Ground-state bootstrap of an anharmonic well in a magnetic field

A spinless particle of unit mass and charge moves in ℝ³, with ħ = 1, in a uniform field B = 4 along z. H = ½(p − A)² + V, with A = ½B(−y, x, 0) and
  V = −0.5(x² + y² + z²) + 0.25(x² + y² + z²)².
Bound the ground energy E₀ on both sides.

Bounds, including those on V and trial energies, are rounded outwards (lower ones down, upper ones up). Widths, growth factors and percentages come from the printed numbers, and keep two significant digits.

Expanded,
  H = 0.5p_x² + 0.5p_y² + 0.5p_z² − 2xp_y + 2yp_x + 0.25x⁴ + 0.5x²y² + 0.5x²z² + 0.25y⁴ + 0.5y²z² + 0.25z⁴ + 1.5x² + 1.5y² − 0.5z².
Means are averaged over the symmetries z → −z; (x, y) → (−x, −y); y → −y with complex conjugation; (x, y) → (y, −x). H also conserves xp_y − yp_x. The equations of motion are
  i[H, x] = p_x + 2y
  i[H, y] = p_y − 2x
  i[H, z] = p_z
  i[H, p_x] = 2p_y − x³ − xy² − xz² − 3x
  i[H, p_y] = −2p_x − x²y − y³ − yz² − 3y
  i[H, p_z] = −x²z − y²z − z³ + z
and stationarity gives
  O = xp_x: ⟨p_x²⟩ + 2⟨xp_y⟩ + 2⟨yp_x⟩ − ⟨x⁴⟩ − ⟨x²y²⟩ − ⟨x²z²⟩ − 3⟨x²⟩ = 0
  O = yp_y: ⟨p_y²⟩ − 2⟨xp_y⟩ − 2⟨yp_x⟩ − ⟨x²y²⟩ − ⟨y⁴⟩ − ⟨y²z²⟩ − 3⟨y²⟩ = 0
  O = zp_z: ⟨p_z²⟩ − ⟨x²z²⟩ − ⟨y²z²⟩ − ⟨z⁴⟩ + ⟨z²⟩ = 0
No operator lowers the ground energy, so ⟨O†[H, O]⟩ ≥ 0:
  O = x − iy: −⟨xp_y⟩ + ⟨yp_x⟩ + 2⟨x²⟩ + 2⟨y²⟩ + 1 ≥ 0
  O = p_x + ip_y: −2⟨p_x²⟩ − 2⟨p_y²⟩ + ⟨x³p_y⟩ − ⟨x²yp_x⟩ + ⟨xy²p_y⟩ + ⟨xz²p_y⟩ − ⟨y³p_x⟩ − ⟨yz²p_x⟩ + 3⟨xp_y⟩ − 3⟨yp_x⟩ + 2⟨x²⟩ + 2⟨y²⟩ + ⟨z²⟩ + 3 ≥ 0
  O = p_x − ip_y: 2⟨p_x²⟩ + 2⟨p_y²⟩ − ⟨x³p_y⟩ + ⟨x²yp_x⟩ − ⟨xy²p_y⟩ − ⟨xz²p_y⟩ + ⟨y³p_x⟩ + ⟨yz²p_x⟩ − 3⟨xp_y⟩ + 3⟨yp_x⟩ + 2⟨x²⟩ + 2⟨y²⟩ + ⟨z²⟩ + 3 ≥ 0
  O = p_x − ix: −⟨p_x²⟩ + 2⟨xp_y⟩ − 2⟨yp_x⟩ − ⟨x⁴⟩ − ⟨x²y²⟩ − ⟨x²z²⟩ − 1.5⟨x²⟩ + 0.5⟨y²⟩ + 0.5⟨z²⟩ + 2 ≥ 0
  O = p_z − iz: −⟨p_z²⟩ − ⟨x²z²⟩ − ⟨y²z²⟩ − ⟨z⁴⟩ + 0.5⟨x²⟩ + 0.5⟨y²⟩ + 2.5⟨z²⟩ ≥ 0
Products of x and p are Weyl-ordered.

The lowest Landau level and V ≥ −0.251, which a sum of squares proves, give E₀ ≥ 1.749. With mixed moments, H equals 1.9 + Σ v†Gv, where the positive pivots of G's Gaussian elimination show that it is a sum of squares:
  v = (x² + y² + z², 1), G = [0.25, −0.336; −0.336, 0.472], pivots ≈ 0.25, 0.020
    v†Gv = 0.25x⁴ + 0.5x²y² + 0.5x²z² + 0.25y⁴ + 0.5y²z² + 0.25z⁴ − 0.672x² − 0.672y² − 0.672z² + 0.472
  v = (p_y, ip_x, iy, x), G = [0.5, −0.48, −1.04, −1; −0.48, 0.5, 1, 1.04; −1.04, 1, 2.172, 2.08; −1, 1.04, 2.08, 2.172], pivots ≈ 0.50, 0.039, 0.0087, 0.0075
    v†Gv = 0.5p_x² + 0.5p_y² − 2xp_y + 2yp_x + 2.172x² + 2.172y² − 2.08
  v = (ip_z, z), G = [0.5, 0.292; 0.292, 0.172], pivots ≈ 0.50, 0.0015
    v†Gv = 0.5p_z² + 0.172z² − 0.292
So E₀ ≥ 1.9.

By themselves, squares O†O with O above weight 2 add nothing, since their leading terms can't cancel. They count in the rows that impose both ⟨O†O⟩ ≥ 0 and ⟨O†[H, O]⟩ ≥ 0. The weights are 1 for x, y and z and 2 for each momentum. The table has the least and greatest ⟨H⟩ that the constraints allow, for all O up to a weight, from exactly checked semidefinite duals. The width between them is relative to E₀ − min V ≈ 2.41.

constraints | free moments | lower | upper | width | seconds
squares only | 9 | 1.92 | none | — | 0.05
both, weight 2 | 9 | 1.92 | 2.42 | 0.21 | 0.1
both, weight 3 | 22 | 2.1599 | 2.208 | 0.020 | 0.2
both, weight 4 | 44 | 2.163222 | 2.16364 | 1.7×10⁻⁴ | 0.9
both, weight 5 | 83 | 2.16323937 | 2.16323965 | 1.2×10⁻⁷ | 5

A trial state with 24 oscillator states a mode gives E₀ ≤ 2.16323941. With constraints left out at weight 4, each bound's distance from the opposite end of the best interval, [2.16323937, 2.16323941], grows by the factor in brackets:

restriction | lower | upper
momenta appear in no product | 2.110 (×3100) | 2.40 (×590)
no product of two momenta | 2.16306 (×10) | 2.16419 (×2.4)
no O above weight 2 mixes variables | 2.136 (×1600) | 2.247 (×210)
⟨O†[H, O]⟩ ≥ 0 only to weight 3, stationarity kept | 2.1599 (×190) | 2.208 (×110)
⟨O†O⟩ only to weight 3 | 2.1621 (×65) | 2.179 (×39)

With ⟨H⟩ at most the trial state's energy, the constraints bound other means, beside uncertified values.

mean of | certified at weight 4 | an optimum with squares only
L = xp_y − yp_x | [−0.00001, 0.00005] | 0 within 10⁻⁴
x² + y² | [0.47471, 0.47476] | 0.48
(x² + y²)² | [0.44131, 0.44141] | 0.43

The trial states (x + iy)ᵐ exp(−(x² + y²)/4v − z²/1.8) have energies
  m = 0: 0.25/v + 2947/14400 + 3.45v + 2v² ≤ 2.190 at v = 0.24
  m = 1: 0.5/v − 25853/14400 + 6.9v + 6v² ≤ 2.283 at v = 0.23
At B = 0, weight 4 and a trial state put the ground energy in [0.872255, 0.872262], so the diamagnetic shift is in [1.29097737, 1.29098441]. Keeping the zero-field state adds B²⟨x² + y²⟩/8 ≈ 1.907, which is 48% above the shift's upper bound. In other fields, at weight 4:

B | E₀ | ⟨xp_y − yp_x⟩
2 | [1.29048, 1.29073] | [−0.0001, 0.0003]
6 | [3.13729, 3.13814] | [−0.0001, 0.0001]
8 | [4.1314, 4.1328] | [−0.0001, 0.0007]